A wire network of eight cells at flux 3/10 per square

1 2 2 3 ·
1 2 4 3 5
6 7 3 3 8

Equal digits mark the unit squares of one cell, and thin wires follow the cells' outlines. With f = 3/10 flux quanta per square, bound the lowest eigenvalue λ of (−i d/ds − a)², where a is the vector potential along a wire and junctions are Kirchhoff. In a superconductor, λ sets the Little–Parks shift of Tc.

Bounds are rounded outwards (lower ones down, upper ones up). Percentages come from the printed bounds.

From the picture's lower left corner, the junctions are at A(1, 3), B(3, 3), C(3, 2), D(4, 2), E(0, 1), F(1, 1), G(2, 1), H(4, 1), I(5, 1), J(1, 0), K(2, 0), L(4, 0). A ring of length P whose flux is δ from an integer costs at least (2πδ/P)². Share out each wire's kinetic energy among rings:

cells enclosed | wires | P | flux | level | share | share×level ≥
1 | AE AF EF | 6 | 3/5 | 4π²/225 | 1/4 | 0.0438
4 | CG CG′ | 4 | 3/10 | 9π²/400 | 1/4 | 0.0555
5 | DH DI HI | 4 | 3/10 | 9π²/400 | 1/4 | 0.0555
6 | EF EJ FJ | 4 | 3/10 | 9π²/400 | 1/4 | 0.0555
7 | FG FJ GK JK | 4 | 3/10 | 9π²/400 | 1/4 | 0.0555
8 | HI HL IL | 4 | 3/10 | 9π²/400 | 1/4 | 0.0555
1, 2 | AB AE BC CG′ EF FG | 10 | 3/2 | π²/100 | 1/4 | 0.0246
3, 4 | BC BD CG′ DH GK HL KL | 10 | 3/2 | π²/100 | 1/2 | 0.0493
2, 4, 7 | AB AF BC CG FJ GK JK | 10 | 3/2 | π²/100 | 1/4 | 0.0246
1, 2, 3, 4, 6, 7 | AB AE BD DH EJ HL JK KL | 14 | 18/5 | 4π²/1225 | 1/4 | 0.0080
2, 3, 4, 5, 6, 7, 8 | AB AF BD DI EF EJ IL JK KL | 16 | 18/5 | π²/400 | 1/4 | 0.0061

No wire's shares may exceed 1 in all, and each wire collects share×level from every ring through it. The phase θ is for later.

wire | cells beside it | ℓ | θ = 2πf∫x dy | share used | cost per probability
AB | 2 | 2 | 0 | 1 | 0.0246 + 0.0246 + 0.0080 + 0.0061 = 0.0633
AE | 1 | 3 | 0 | 3/4 | 0.0438 + 0.0246 + 0.0080 = 0.0764
AF | 1, 2 | 2 | −6π/5 | 3/4 | 0.0438 + 0.0246 + 0.0061 = 0.0745
BC | 2, 3 | 1 | −9π/5 | 1 | 0.0246 + 0.0493 + 0.0246 = 0.0985
BD | 3 | 2 | −12π/5 | 1 | 0.0493 + 0.0080 + 0.0061 = 0.0634
CG | 3, 4 | 2 | −9π/5 | 1/2 | 0.0555 + 0.0246 = 0.0801
CG′ | 2, 4 | 2 | −6π/5 | 1 | 0.0555 + 0.0246 + 0.0493 = 0.1294
DH | 3, 5 | 1 | −12π/5 | 1 | 0.0555 + 0.0493 + 0.0080 = 0.1128
DI | 5 | 2 | −3π | 1/2 | 0.0555 + 0.0061 = 0.0616
EF | 1, 6 | 1 | 0 | 1 | 0.0438 + 0.0555 + 0.0246 + 0.0061 = 0.1300
EJ | 6 | 2 | 0 | 3/4 | 0.0555 + 0.0080 + 0.0061 = 0.0696
FG | 2, 7 | 1 | 0 | 1/2 | 0.0555 + 0.0246 = 0.0801
FJ | 6, 7 | 1 | −3π/5 | 3/4 | 0.0555 + 0.0555 + 0.0246 = 0.1356
GK | 3, 7 | 1 | −6π/5 | 1 | 0.0555 + 0.0493 + 0.0246 = 0.1294
HI | 5, 8 | 1 | 0 | 1/2 | 0.0555 + 0.0555 = 0.1110
HL | 3, 8 | 1 | −12π/5 | 1 | 0.0555 + 0.0493 + 0.0080 = 0.1128
IL | 8 | 2 | −3π | 1/2 | 0.0555 + 0.0061 = 0.0616
JK | 7 | 1 | 0 | 1 | 0.0555 + 0.0246 + 0.0080 + 0.0061 = 0.0942
KL | 3 | 2 | 0 | 1 | 0.0493 + 0.0080 + 0.0061 = 0.0634

The cheapest wire bounds the whole, so λ ≥ 0.0616, set by DI and IL. From above, London's trial state has constant modulus. If its phase winds (1, 1, 2, 0, 0, 0, 0, 0) times around the cells, its loop currents 2πj obey Kirchhoff's equations, with lengths as resistances and winding − flux as the source:

6j₁ − 2j₂ − j₆ = 1 − 3/5
−2j₁ + 8j₂ − j₃ − 2j₄ − j₇ = 1 − 9/10
−j₂ + 10j₃ − 2j₄ − j₅ − j₇ − j₈ = 2 − 6/5
−2j₂ − 2j₃ + 4j₄ = −3/10
−j₃ + 4j₅ − j₈ = −3/10
−j₁ + 4j₆ − j₇ = −3/10
−j₂ − j₃ − j₆ + 4j₇ = −3/10
−j₃ − j₅ + 4j₈ = −3/10

Thus j ≈ (0.05682, 0.01097, 0.04694, −0.04605, −0.08435, −0.08099, −0.08077, −0.08435), and Σj×(right side) ≈ 0.17433. Times 4π², over the total length 30, this gives λ ≤ 0.2295. The windings (1, 1, 1, 0, 0, 0, 0, 0) give the next-lowest value, 0.2890.

Solving on each wire gives an exact count. The levels below k² number Σ⌊kℓ/π⌋ plus the negative pivots of the Hermitian matrix with diagonal Σ cot kℓ and off-diagonals −Σexp(iθ)/sin kℓ.

Here every kℓ is below π, so only the pivots count.

k | pivots, A to L | count
0.4168 | 2.15, 3.23, 2.18, 3.02, 2.64, 5.17, 3.15, 4.35, 2.01, 1.76, 0.230, 0.166 | 0
0.4169 | 2.15, 3.22, 2.18, 3.02, 2.64, 5.16, 3.15, 4.35, 2.01, 1.76, 0.206, −0.044 | 1

The count gives 0.173722 ≤ λ ≤ 0.173806. The rings reach 35% of that upper bound, and London's exceeds it by 32%.

The three methods at this and other fields:

flux f | rings' bound, best shares | λ | London's bound | windings
1/20 | 0.0208 | 0.0427 to 0.0428 | 0.0449 | (0, 0, 0, 0, 0, 0, 0, 0)
1/10 | 0.0426 | 0.0770 to 0.0771 | 0.0946 | (0, 0, 1, 0, 0, 0, 0, 0)
1/5 | 0.0415 | 0.118 to 0.119 | 0.136 | (0, 1, 1, 0, 0, 0, 0, 0)
3/10 | 0.0650 | 0.173722 to 0.173806 | 0.230 | (1, 1, 2, 0, 0, 0, 0, 0)
2/5 | 0.0521 | 0.180 to 0.181 | 0.348 | (1, 1, 2, 0, 0, 0, 1, 0)
1/2 | 0.0812 | 0.169 to 0.170 | 0.370 | (1, 2, 2, 0, 0, 1, 0, 1)